Ising model on the stuffed honeycomb lattice, with J₁, J₁′, J₂, J₂′, J₃ and J₄

The infinite stuffed honeycomb lattice consists of the integer points (x, y), of type A where x − y is divisible by 3 and B elsewhere, with metric R² = x² + xy + y². Each site has a spin σ = ±1, and H = Σ J σᵢσⱼ, counting each pair once, with couplings labelled by symmetry class.

class | R² | example | pairs per site
1 | 1 | (0,0) to (1,0), A–B | 2
1′ | 1 | (1,0) to (0,1), B–B | 1
2 | 3 | (2,0) to (0,1), B–B | 2
2′ | 3 | (0,0) to (1,1), A–A | 1
3 | 4 | (0,0) to (2,0), A–B | 2
4 | 7 | (0,0) to (2,1), A–B | 4

Bound the ground-state energy per site, E₀, for (J₁, J₁′, J₂, J₂′, J₃, J₄) = (6, −1, −6, 6, −6, −2), (−3, −2, 2, 1, 2, 2), (5, 5, 1, −1, 2, −1), (3, −1, 1, 1, 1, −1) and (−10, 8, −1, −2, 1, 2).

With spatial averages C = ⟨σᵢσⱼ⟩, the energy per site is E = 2J₁C₁ + J₁′C₁′ + 2J₂C₂ + J₂′C₂′ + 2J₃C₃ + 4J₄C₄. An inequality that holds in every state of a small cluster can be averaged over all the cluster's symmetry images. That makes it a linear constraint on these moments in any configuration, periodic or not. Below, a, b, c, … are the values on a cluster's sites, in order, and brackets give the classes of their pairs. Each step adds a constraint that the last optimum violates, and minimizes E again. The steps were picked from a wider search, with the final certificate known.

For (6, −1, −6, 6, −6, −2), E = 12C₁ − C₁′ − 12C₂ + 6C₂′ − 12C₃ − 8C₄. Term by term, E ≥ −51 at the moments (C₁, C₁′, C₂, C₂′, C₃, C₄) = (−1, 1, 1, −1, 1, 1).
On the right triangle a (0,0), b (2,0), c (0,1) [ac in class 1; bc in 2; ab in 3], ⟨(a−b+c)²⟩ = 3 + 2C₁ − 2C₂ − 2C₃ ≥ 1, as the sum is odd, so L₁ = 1 + C₁ − C₂ − C₃ ≥ 0. It was −2 at the last optimum; now linear programming gives E ≥ −27 at (−1, 1, 1, −1, −1, 1).
On the equilateral triangle a (2,−1), b (0,0), c (1,1) [all pairs in class 2′], (a+b+c)² ≥ 1 gives L₂ = 1 + 3C₂′ ≥ 0. It was −2; now E ≥ −23 at (−1, 1, 1, −1/3, −1, 1).
On (0,0), (1,0), (2,1) [ab in 1; bc in 2; ac in 4], (a+b−c)² ≥ 1 gives L₃ = 1 + C₁ − C₂ − C₄ ≥ 0. It was −2, but (−1, 1, −1, −1/3, 1, 1) still reaches −23.
On (0,0), (2,0), (−1,2) [ac in 2′; ab in 3; bc in 4], (a−b+c)² ≥ 1 gives L₄ = 1 + C₂′ − C₃ − C₄ ≥ 0. It was −4/3; now E ≥ −53/3 at (−1, 1, −1/3, −1/3, 1/3, 1/3).
The certificate is E + 53/3 = 8L₁ + (2/3)L₂ + 4L₃ + 4L₄ + (1 − C₁′), in which no term is negative. From above, a search of periodic cells suggests σ = +1 only at (0,0), with periods (3,0), (0,3) (9-site √3×√3 cell). Per cell 6 of 18, 0 of 9, 0 of 18, 6 of 9, 6 of 18 and 12 of 36 pairs are antiparallel, and the moments are (1/3, 1, 1, −1/3, 1/3, 1/3), so E₀ = −53/3.
Relative to the ordering energy (a uniformly random configuration’s energy minus this one’s), 53/3, the gap went 189%, 53%, 30%, 30%, 0, and dropping one constraint reopens it to 75% (L₁), 7.5% (L₂), 30% (L₃) or 30% (L₄). The simpler choice of σ = +1 everywhere has moments (1, 1, 1, 1, 1, 1), so the certificate's nonzero term is L₂ = 4, and it lies (2/3)·4 = 8/3 above the lower bound.

For (−3, −2, 2, 1, 2, 2), E = −6C₁ − 2C₁′ + 4C₂ + C₂′ + 4C₃ + 8C₄. With L₁ to L₄, E ≥ −73/3 at (1, 1, −1, −1/3, −1, −1).
On (1,−1), (3,0), (0,1) [ac in 2; ab, bc in 4], (a+b+c)² ≥ 1 gives L₅ = 1 + C₂ + 2C₄ ≥ 0. It was −2; now E ≥ −49/3 at (1, 1, −1, −1/3, −1, 0).
On (0,0), (1,0), (2,0) [ab in 1; bc in 1′; ac in 3], (a−b+c)² ≥ 1 gives L₆ = 1 − C₁ − C₁′ + C₃ ≥ 0. It was −2; now E ≥ −37/3 at (1, −1, −1, −1/3, −1, 0).
On (0,0), (1,0), (1,1) [ab, bc in 1; ac in 2′], (a−b+c)² ≥ 1 gives L₇ = 1 − 2C₁ + C₂′ ≥ 0. It was −4/3; now E ≥ −11 at (1, −1, −1, 1, −1, 0).
On (0,0), (2,0), (2,1) [bc in 1′; ab in 3; ac in 4], (a+b+c)² ≥ 1 gives L₈ = 1 + C₁′ + C₃ + C₄ ≥ 0. It was −1; now E ≥ −10 at (1, −1/2, −1, 1, −1/2, 0).
On (−1,0), (0,0), (0,1) [ab, bc in 1; ac in 2], (a−b+c)² ≥ 1 gives L₉ = 1 − 2C₁ + C₂ ≥ 0. It was −2; now E ≥ −9 at (1, 0, 1, 1, 0, −1).
On a (0,0), b (2,0), c (1,1), d (−1,2), e (1,2) [bc, ce in 1; be in 2; ac, ad, cd in 2′; ab, de in 3; ae, bd in 4], ⟨(a+b−c+d+e)²⟩ = 5 − 4C₁ + 2C₂ − 2C₂′ + 4C₃ + 4C₄ ≥ 1, so L₁₀ = 2 − 2C₁ + C₂ − C₂′ + 2C₃ + 2C₄ ≥ 0. It was −2; now E ≥ −25/3 at (1/3, 1/3, −1/3, −1/3, −1/3, −1/3).
The certificate is E + 25/3 = (1/3)L₂ + 3L₅ + 2L₆ + L₇ + L₁₀. Take σ = −1 only where y ≡ 0, 1 mod 4 (12-site cell). Per cell 8 of 24, 4 of 12, 16 of 24, 8 of 12, 16 of 24 and 32 of 48 pairs are antiparallel, which matches the optimum, so E₀ = −25/3.
Relative to the ordering energy, 25/3, the gap went 192%, 96%, 48%, 32%, 20%, 8.0%, 0, and dropping one constraint reopens it to 8.0% (L₂), 56% (L₅), 16% (L₆), 16% (L₇) or 8.0% (L₁₀). For general couplings the multipliers are (2J₁ + J₁′ + 4J₂ + 2J₂′ + 4J₃ − 4J₄)/6 on L₂, (4J₄ − J₁′ − 2J₃)/2 on L₅, −J₁′ on L₆, 2J₄ − J₁ − 2J₂ − J₃ on L₇, 2J₂ − 2J₄ on L₉ and (J₁′ + 2J₃)/2 on L₁₀. Varying J₂ alone, the proof holds for 2 ≤ J₂ ≤ 5/2.

For (5, 5, 1, −1, 2, −1), E = 10C₁ + 5C₁′ + 2C₂ − C₂′ + 4C₃ − 4C₄. With L₁ to L₁₀, E ≥ −26 at (−1, −1, −1, 1, −1, 1).
On (0,0), (1,0), (0,1) [ab, ac in 1; bc in 1′], (a+b+c)² ≥ 1 gives L₁₁ = 1 + 2C₁ + C₁′ ≥ 0. It was −2; now E ≥ −16 at (−1, 1, −1, 1, −1, 1).
On the sites of L₄, (a+b−c)² ≥ 1 gives L₁₂ = 1 − C₂′ + C₃ − C₄ ≥ 0. It was −2; now E ≥ −12 at (−1, 1, −1, −1/3, −1, 1/3).
On the sites of L₁, (a+b+c)² ≥ 1 gives L₁₃ = 1 + C₁ + C₂ + C₃ ≥ 0. It was −2; now E ≥ −34/3 at (0, −1, −2/3, −1/3, −1/3, 1).
On (0,0), (2,1), (1,2) [bc in 1′; ab, ac in 4], (b+c−a)² ≥ 1 gives L₁₄ = 1 + C₁′ − 2C₄ ≥ 0. It was −2; now E ≥ −28/3 at (−1/3, −1/3, 1/3, −1/3, −1, 1/3).
On (0,0), (2,0), (1,2) [bc in 2; ab in 3; ac in 4], (a+b−c)² ≥ 1 gives L₁₅ = 1 − C₂ + C₃ − C₄ ≥ 0. It was −2/3; now E ≥ −9 at (−1/2, 0, 0, 0, −1/2, 1/2).
On a (2,−1), b (0,0), c (1,0), d (2,0), e (0,1) [ac, ad, bc, be in 1; cd, ce in 1′; de in 2; ab in 2′; ae, bd in 3], ⟨(a+b+c+d+e)²⟩ = 5 + 8C₁ + 4C₁′ + 2C₂ + 2C₂′ + 4C₃ ≥ 1, so L₁₆ = 2 + 4C₁ + 2C₁′ + C₂ + C₂′ + 2C₃ ≥ 0. It was −1; now E ≥ −26/3 at (−2/3, 1/3, −1/3, 1/3, 0, 2/3).
On (−1,0), (0,0), (1,1) [ab in 1; bc in 2′; ac in 4], (a+b−c)² ≥ 1 gives L₁₇ = 1 + C₁ − C₂′ − C₄ ≥ 0. It was −2/3; now E ≥ −8 at (0, −1, −1, 1, 0, 0).
On a (1,−2), b (0,0), c (1,0), d (2,0), e (0,1) [bc, be in 1; cd, ce in 1′; de in 2; ab in 2′; ac, bd in 3; ad, ae in 4], ⟨(b+c+d+e−a)²⟩ = 5 + 4C₁ + 4C₁′ + 2C₂ − 2C₂′ − 4C₄ ≥ 1, so L₁₈ = 2 + 2C₁ + 2C₁′ + C₂ − C₂′ − 2C₄ ≥ 0. It was −2; now E ≥ −22/3 at (−1/3, −1/3, 1/3, 1/3, −1/3, 1/3).
The certificate is E + 22/3 = (1/2)L₃ + (2/3)L₁₂ + (5/3)L₁₆ + (7/6)L₁₇ + (5/6)L₁₈. Take σ = −1 only where x − y ≡ 0, 1 mod 4 (12-site cell). Per cell 16 of 24, 8 of 12, 8 of 24, 4 of 12, 16 of 24 and 16 of 48 pairs are antiparallel, which matches the optimum, so E₀ = −22/3.
Relative to the ordering energy, 22/3, the gap went 255%, 118%, 64%, 55%, 27%, 23%, 18%, 9.1%, 0, and dropping one constraint reopens it to 1.8% (L₁₂), 23% (L₁₆), 9.1% (L₁₇) or 9.1% (L₁₈). Dropping just L₃ costs nothing. For general couplings the multipliers are (J₂′ − 2J₂ − 4J₄)/2 on L₃, J₁′ − 2J₂ − J₂′ + 4J₄ on L₁₁, (2J₁′ + 4J₃ + 4J₄ − 2J₁ − 4J₂ − 2J₂′)/3 on L₁₂, (J₁ − J₁′ + 2J₂ + J₂′ + J₃ − 2J₄)/3 on L₁₆, (8J₁ − 8J₁′ + 10J₂ − J₂′ − 4J₃ − 4J₄)/6 on L₁₇ and (2J₁′ + 2J₂ + J₂′ − 2J₁ − 2J₃ − 8J₄)/6 on L₁₈. Varying J₂ alone, the proof holds for 3/10 ≤ J₂ ≤ 1.

For (3, −1, 1, 1, 1, −1), E = 6C₁ − C₁′ + 2C₂ + C₂′ + 2C₃ − 4C₄. With L₁ to L₁₈, E ≥ −26/3 at (−1, 1, −1/3, −1/3, 1/3, 1/3).
On the sites of L₉, (a+b+c)² ≥ 1 gives L₁₉ = 1 + 2C₁ + C₂ ≥ 0. It was −4/3, but (−1/3, 1, −1/3, −1/3, −1/3, 1) still reaches −26/3.
On the sites of L₈, (a+b−c)² ≥ 1 gives L₂₀ = 1 − C₁′ + C₃ − C₄ ≥ 0. It was −4/3; now E ≥ −25/4 at (−11/24, 1/4, −1/12, −1/3, −1/8, 5/8).
On (0,0), (2,1), (−1,2) [ac in 2′; ab, bc in 4], (a−b+c)² ≥ 1 gives L₂₁ = 1 + C₂′ − 2C₄ ≥ 0. It was −7/12; now E ≥ −23/4 at (−1/2, 1/4, 0, 0, −1/4, 1/2).
On a (1,−1), b (0,0), c (2,0), d (1,1), e (−1,2) [ab, cd in 1; ac in 2; bd, be, de in 2′; ad, bc in 3; ae, ce in 4], ⟨(a+b+c+d−e)²⟩ = 5 + 4C₁ + 2C₂ − 2C₂′ + 4C₃ − 4C₄ ≥ 1, so L₂₂ = 2 + 2C₁ + C₂ − C₂′ + 2C₃ − 2C₄ ≥ 0. It was −1/2; now E ≥ −74/13 at (−7/13, 5/13, 1/13, −3/13, −3/13, 5/13).
On the sites of L₇, (a+b+c)² ≥ 1 gives L₂₃ = 1 + 2C₁ + C₂′ ≥ 0. It was −4/13; now E ≥ −11/2 at (−1/2, 1/2, 0, 0, 0, 1/2).
On (3,0), (0,1), (1,3) [ab, ac in 4; bc in a further class 4′, with R² = 7], (b+c−a)² ≥ 1 gives 1 − 2C₄ + C₄′ ≥ 0. On a (1,−2), b (0,−1), c (0,0), d (1,0), e (2,0) [ab, bc, cd in 1; de in 1′; bd in 2; ac in 2′; ad, ce in 3; ae in 4; be in 4′], ⟨(a+b+c+d−e)²⟩ = 5 + 6C₁ − 2C₁′ + 2C₂ + 2C₂′ − 2C₄ − 2C₄′ ≥ 1, so 2 + 3C₁ − C₁′ + C₂ + C₂′ − C₄ − C₄′ ≥ 0. Adding these two cancels C₄′ and leaves L₂₄ = 3 + 3C₁ − C₁′ + C₂ + C₂′ − 3C₄ ≥ 0. It was −1/2; now E ≥ −16/3 at (−1/3, 1/3, −1/3, −1/3, −1/3, 1/3).
On a (1,−1), b (0,0), c (2,0), d (0,1), e (1,1) [ab, bd, ce, de in 1; ac, ad, cd in 2; be in 2′; ae, bc in 3], ⟨(a+b+c+d+e)²⟩ = 5 + 8C₁ + 6C₂ + 2C₂′ + 4C₃ ≥ 1, so L₂₅ = 2 + 4C₁ + 3C₂ + C₂′ + 2C₃ ≥ 0. It was −4/3; now E ≥ −46/9 at (−5/9, 5/9, 1/9, 1/9, −1/9, 1/3).
The certificate is E + 46/9 = (7/9)L₃ + (2/9)L₂₀ + (1/3)L₂₂ + (7/9)L₂₄ + (5/9)L₂₅. Take σ = −1 only at (0,0), (1,0), (2,0), (0,1), (2,1), (0,2), (1,2), (2,2), (1,4), with periods (3,−3), (3,3) (18-site cell). Per cell 28 of 36, 4 of 18, 16 of 36, 8 of 18, 20 of 36 and 24 of 72 pairs are antiparallel, which matches the optimum, so E₀ = −46/9.
Relative to the ordering energy, 46/9, the gap went 70%, 70%, 22%, 13%, 11%, 7.6%, 4.3%, 0, and dropping one constraint reopens it to 3.2% (L₂₀), 2.5% (L₂₂), 7.6% (L₂₄) or 4.3% (L₂₅). Dropping just L₃ costs nothing. The simpler choice of σ = +1 only where x − y ≡ 0, 4, 5 mod 9 (9-site cell) has moments (−1/3, 5/9, 1/9, 1/9, 1/9, 5/9), so the certificate's nonzero terms are L₂₂ = 4/9 and L₂₅ = 4/3, and it lies (1/3)·(4/9) + (5/9)·(4/3) = 8/9 above the lower bound.

For (−10, 8, −1, −2, 1, 2), E = −20C₁ + 8C₁′ − 2C₂ − 2C₂′ + 2C₃ + 8C₄. With L₁ to L₂₅, E ≥ −38 at (1, −1, 1, 1, 1, −1).
On the sites of L₁₁, (b+c−a)² ≥ 1 gives L₂₆ = 1 − 2C₁ + C₁′ ≥ 0. It was −2; now E ≥ −22 at (1, 1, 1, 1, 1, −1).
On the sites of L₃, (a−b+c)² ≥ 1 gives L₂₇ = 1 − C₁ − C₂ + C₄ ≥ 0. It was −2; now E ≥ −78/5 at (1/5, −3/5, 1/5, 1, 1/5, −3/5).
On the sites of L₁₇, (a−b+c)² ≥ 1 gives L₂₈ = 1 − C₁ − C₂′ + C₄ ≥ 0. It was −4/5; now E ≥ −130/9 at (1/3, −1/3, 1/9, 1/9, −1/9, −5/9).
On the sites of L₁₄, (a+b+c)² ≥ 1 gives L₂₉ = 1 + C₁′ + 2C₄ ≥ 0. It was −4/9; now E ≥ −14 at (1/2, 0, 0, 0, 0, −1/2).
On a (1,0), b (3,0), c (0,1), d (1,1), e (2,2) [ad, cd in 1; ac in 1′; bd, be, de in 2′; ab in 3; ae, bc, ce in 4], ⟨(a+b+c−d+e)²⟩ = 5 − 4C₁ + 2C₁′ − 2C₂′ + 2C₃ + 6C₄ ≥ 1, so L₃₀ = 2 − 2C₁ + C₁′ − C₂′ + C₃ + 3C₄ ≥ 0. It was −1/2; now E ≥ −66/5 at (3/5, 1/5, 1/5, 1/5, −1/5, −1/5).
On a (0,0), b (1,0), c (0,1), d (2,1), e (1,2) [ab, ac in 1; bc, de in 1′; bd, ce in 2; be, cd in a further class 3′, with R² = 4; ad, ae in 4], ⟨(a−b−c+d+e)²⟩ = 5 − 4C₁ + 4C₁′ − 4C₂ + 4C₄ − 4C₃′ ≥ 1, so 1 − C₁ + C₁′ − C₂ + C₄ − C₃′ ≥ 0. On a (0,0), b (2,0), c (1,1), d (2,1), e (0,2), f (1,2) [bc, cd, ce, cf in 1; bd, df, ef in 1′; bf, de in 2; ac in 2′; ab, ae in 3; be in 3′; ad, af in 4], ⟨(a+b−2c+d+e+f)²⟩ = 9 − 16C₁ + 6C₁′ + 4C₂ − 4C₂′ + 4C₃ + 4C₄ + 2C₃′ ≥ 1, so 4 − 8C₁ + 3C₁′ + 2C₂ − 2C₂′ + 2C₃ + 2C₄ + C₃′ ≥ 0. Adding these two cancels C₃′ and leaves L₃₁ = 5 − 9C₁ + 4C₁′ + C₂ − 2C₂′ + 2C₃ + 3C₄ ≥ 0. It was −4/5; now E ≥ −13 at (1/2, 0, 0, 0, 1/2, −1/2).
On a (0,0), b (1,0), c (2,0), d (0,1), e (1,1) [ab, ad, be, ce, de in 1; bc, bd in 1′; cd in 2; ae in 2′; ac in 3], ⟨(b+c+d−a−e)²⟩ = 5 − 10C₁ + 4C₁′ + 2C₂ + 2C₂′ − 2C₃ ≥ 1, so L₃₂ = 2 − 5C₁ + 2C₁′ + C₂ + C₂′ − C₃ ≥ 0. It was −1; now E ≥ −38/3 at (1/3, −1/3, 1/3, 1/3, 1/3, −1/3).
The certificate is E + 38/3 = (11/3)L₂₆ + 3L₂₇ + L₃₀ + (2/3)L₃₁ + (1/3)L₃₂. Take σ = −1 only where x − y ≡ 0, 1, 2, 3, 5, 10 mod 12 (12-site cell). Per cell 8 of 24, 8 of 12, 8 of 24, 4 of 12, 8 of 24 and 32 of 48 pairs are antiparallel, which matches the optimum, so E₀ = −38/3.
Relative to the ordering energy, 38/3, the gap went 200%, 74%, 23%, 14%, 11%, 4.2%, 2.6%, 0, and dropping one constraint reopens it to 6.2% (L₂₆), 18% (L₂₇), 4.2% (L₃₁) or 2.6% (L₃₂). Dropping just L₃₀ costs nothing. For general couplings the multipliers are (7J₁ + 10J₁′ − 8J₂ − 4J₂′ − 11J₃ − 2J₄)/3 on L₂₆, (J₂′ + 2J₃ − 2J₁ − 2J₁′ − 2J₂)/2 on L₂₇, −J₂′ − 2J₃ on L₂₈, J₁ + J₁′ − J₃ + 2J₄ on L₃₀, (2J₂ + J₂′ + 8J₃ − 4J₁ − 4J₁′ − 4J₄)/6 on L₃₁ and (2J₂ + J₂′ + 2J₄ − J₁ − J₁′ − J₃)/3 on L₃₂. Varying J₁′ alone, the proof holds for 7 ≤ J₁′ ≤ 9. Below 7 the structure is beaten by σ = −1 only where x − y ≡ 0, 1, 2, 3, 4, 11 mod 12 (12-site cell), with moments (2/3, 1/3, 1/3, 1/3, 0, 0). Above 9 it is beaten by σ = −1 only where x − y ≡ 1 mod 3 (3-site cell), with moments (0, −1, 1, 1, 0, 0).

The searches whose results were kept took 0.8 s.